Handy–Bessis bounds for the potential 4/r + r⁴ (three dimensions, ℓ = 1)

A particle in three dimensions has H = p² + V(r), with V = 4/r + r⁴ and ħ = 2m = 1. Its angular momentum is ℓ = 1. Bound the lowest level of this sector, E₀.

Bounds, including derived ones, are rounded outwards (lower ones down, upper ones up). Widths come from the printed numbers.

The reduced radial function u obeys −u″ + Uu = Eu, with U = 2r⁻² + 4r⁻¹ + r⁴, and vanishes at the origin like r². The lowest state has no node, so μₜ = ∫rᵗ Gu dr, with G = r², are the moments of a positive measure. For a test function Gh, (H − E)Gh = GR with
  R = −h″ − 4r⁻¹h′ + (r⁴ + 4r⁻¹ − E)h.
At E = E₀, ∫GRu dr = 0. Taking h = rᵗ gives
  μₜ₊₄ − Eμₜ + 4μₜ₋₁ − t(t + 3)μₜ₋₂ = 0
With μ₀ = 1, in terms of E, μ₁, μ₋₁, μ₂ and μ₃,
  μ₄ = E − 4μ₋₁
  μ₅ = −4 + Eμ₁ + 4μ₋₁
  μ₆ = 10 − 4μ₁ + Eμ₂
  μ₇ = 18μ₁ − 4μ₂ + Eμ₃

Their Hankel matrix must be positive, also when weighted by r⁻¹. For instance,
  μ₂μ₄ − μ₃² = Eμ₂ − 4μ₂μ₋₁ − μ₃² ≥ 0
  μ₃μ₅ − μ₄² = −E² − 4μ₃ + 8Eμ₋₁ + Eμ₁μ₃ + 4μ₃μ₋₁ − 16μ₋₁² ≥ 0
Where that fails, some h has R > 0, which the integral above forbids at E₀. At E = 9,
  h = r² − 4.6r + 5.5
  h′ = 2r − 4.6
  h″ = 2
  R = r⁶ − 4.6r⁵ + 5.5r⁴ − 9r² + 45.4r − 77.9 + 40.4r⁻¹
R is positive for r > 0, with minimum 0.21 at r ≈ 1.17. As h > 0 too, the local energy E + R/h exceeds E, and E₀ > 9 (Barta).
At E = 12,
  h = r⁴ − 6.7r³ + 15r² − 11r − 0.38
  h′ = 4r³ − 20.1r² + 30r − 11
  h″ = 12r² − 40.2r + 30
  R = r⁸ − 6.7r⁷ + 15r⁶ − 11r⁵ − 12.38r⁴ + 84.4r³ − 234.8r² + 312.6r − 189.44 + 42.48r⁻¹
R is positive for r > 0, with minimum 0.13 at r ≈ 1.54. Here h changes sign at r ≈ 1.97. Kept only where h < 0, so that hR < 0, the test function is a trial state of energy below E, so E₀ < 12.
The table has the best bounds found as more moments are used, each with an exactly checked h. Diagonalization guides the search for E. The interval's width is relative to the first excitation energy in this sector, E₁ − E₀ ≈ 9.09.

moments up to | matrix size | E₀ | width | seconds
r⁴ | 3 | ≥ 4.9 | — | 0.02
r⁶ | 4 | ≥ 9.5 | — | 0.02
r⁸ | 5 | [9.5, 11.7] | 0.24 | 0.03
r¹⁰ | 6 | [10.79, 11.6] | 0.089 | 0.03
r¹² | 7 | [10.84, 10.991] | 0.017 | 0.03
r¹⁴ | 8 | [10.934, 10.965] | 0.0034 | 0.04
r¹⁶ | 9 | [10.9416, 10.9477] | 6.7×10⁻⁴ | 0.05
r²⁰ | 11 | [10.94503, 10.94525] | 2.4×10⁻⁵ | 0.09
r²⁴ | 13 | [10.9451354, 10.9451418] | 7.0×10⁻⁷ | 0.1
r²⁸ | 15 | [10.94513815, 10.94513838] | 2.5×10⁻⁸ | 0.2

With moments up to r¹⁰: without the matrix weighted by r⁻¹, only E₀ ≥ 2.7 is found. Any positive factor may multiply both the measure and the test function, which changes the recursion. With moments up to r¹⁰, and factors scaled to the diagonalized state's size:

factor | E₀ | width
exp(−r) | [10.69, 11.25] | 0.062
exp(−2r) | [10.63, 11.08] | 0.050
exp(−5r) | [10.3, 11.12] | 0.090
exp(−0.3r²) | [10.85, 11.07] | 0.024
exp(−r²) | [10.938, 10.986] | 0.0053
exp(−2r²) | [10.1, 11.43] | 0.15

With the factor exp(−r²),
  R = −h″ + (4r − 4r⁻¹)h′ + (r⁴ − 4r² + 10 + 4r⁻¹ − E)h
  μₜ₊₄ − 4μₜ₊₂ + [2(2t + 5) − E]μₜ + 4μₜ₋₁ − t(t + 3)μₜ₋₂ = 0
At E = 10.936,
  h = r⁶ − 6.2r⁵ + 13.3r⁴ − 15r³ + 12.57r² + 0.74r + 5.58
  h′ = 6r⁵ − 31r⁴ + 53.2r³ − 45r² + 25.14r + 0.74
  h″ = 30r⁴ − 124r³ + 159.6r² − 90r + 25.14
  R = r¹⁰ − 6.2r⁹ + 9.3r⁸ + 9.8r⁷ − 17.566r⁶ − 53.4568r⁵ + 76.8512r⁴ + 132.28r³ − 365.92552r² + 322.54736r − 127.96288 + 19.36r⁻¹
R is positive for r > 0, with minimum 0.010 at r ≈ 0.547. Also h > 0, so E₀ > 10.936.
At E = 11.01,
  h = r⁴ − 2.4r³ + 1.2r² − 2.8r − 1.8
  h′ = 4r³ − 7.2r² + 2.4r − 2.8
  h″ = 12r² − 14.4r + 2.4
  R = r⁸ − 2.4r⁷ − 2.8r⁶ + 6.8r⁵ + 8.39r⁴ − 11.176r³ − 22.012r² + 39.628r − 21.382 + 4r⁻¹
R is positive for r > 0, with minimum 0.048 at r ≈ 0.992. Here h changes sign at r ≈ 2.49, so E₀ < 11.01.

moments up to | E₀ with this factor | width | seconds
r⁴ | ≥ 8.7 | — | 0.01
r⁶ | [10.4, 12.5] | 0.23 | 0.02
r⁸ | [10.68, 10.994] | 0.035 | 0.02
r¹⁰ | [10.938, 10.986] | 0.0053 | 0.03
r¹² | [10.9410, 10.9474] | 7.0×10⁻⁴ | 0.04
r¹⁴ | [10.9446, 10.94546] | 9.5×10⁻⁵ | 0.06
r¹⁶ | [10.945115, 10.94524] | 1.4×10⁻⁵ | 0.08
r²⁰ | [10.94513791, 10.9451399] | 2.2×10⁻⁷ | 0.1

Together, these bounds put E₀ in [10.94513815, 10.94513838]. E₀ is concave in the coefficient of r⁴ in V, with slope ⟨r⁴⟩. The same method gives E₀ ≥ 10.6300182 at 0.9 and E₀ ≥ 11.2388193 at 1.1. The chords to E₀ ≤ 10.94513838 at 1 put ⟨r⁴⟩ in [2.93, 3.16], and diagonalization gives 3.04.

Let E* be the lowest level for ℓ = 2. With test functions r³ exp(−r²) h,
  R = −h″ + (4r − 6r⁻¹)h′ + (r⁴ − 4r² + 14 + 4r⁻¹ − E)h
  μₜ₊₄ − 4μₜ₊₂ + [2(2t + 7) − E]μₜ + 4μₜ₋₁ − t(t + 5)μₜ₋₂ = 0
  μ₄ = −14 + E − 4μ₋₁ + 4μ₂
  μ₅ = −4 − 18μ₁ + Eμ₁ + 6μ₋₁ + 4μ₃
  μ₆ = −42 + 4E − 4μ₁ − 16μ₋₁ − 6μ₂ + Eμ₂
At E = 13.9,
  h = r⁴ − 7r³ + 15r² − 10r + 7
  h′ = 4r³ − 21r² + 30r − 10
  h″ = 12r² − 42r + 30
  R = r⁸ − 7r⁷ + 11r⁶ + 18r⁵ − 36.9r⁴ − 40.7r³ + 29.5r² + 187r − 249.3 + 88r⁻¹
R is positive for r > 0, with minimum 0.070 at r ≈ 1.53. Also h > 0, so E* > 13.9.
At E = 14.3,
  h = r⁴ − 3.4r² − 4.8r − 6
  h′ = 4r³ − 6.8r − 4.8
  h″ = 12r² − 6.8
  R = r⁸ − 7.4r⁶ − 4.8r⁵ + 23.3r⁴ + 23.2r³ − 38.18r² − 31.36r + 30.2 + 4.8r⁻¹
R is positive for r > 0, with minimum 0.13 at r ≈ 1.13. Here h changes sign at r ≈ 2.50, so E* < 14.3.
Moments up to r²⁰ put E* in [14.14548695, 14.1454886], and E* − E₀ in [3.20034857, 3.20035045].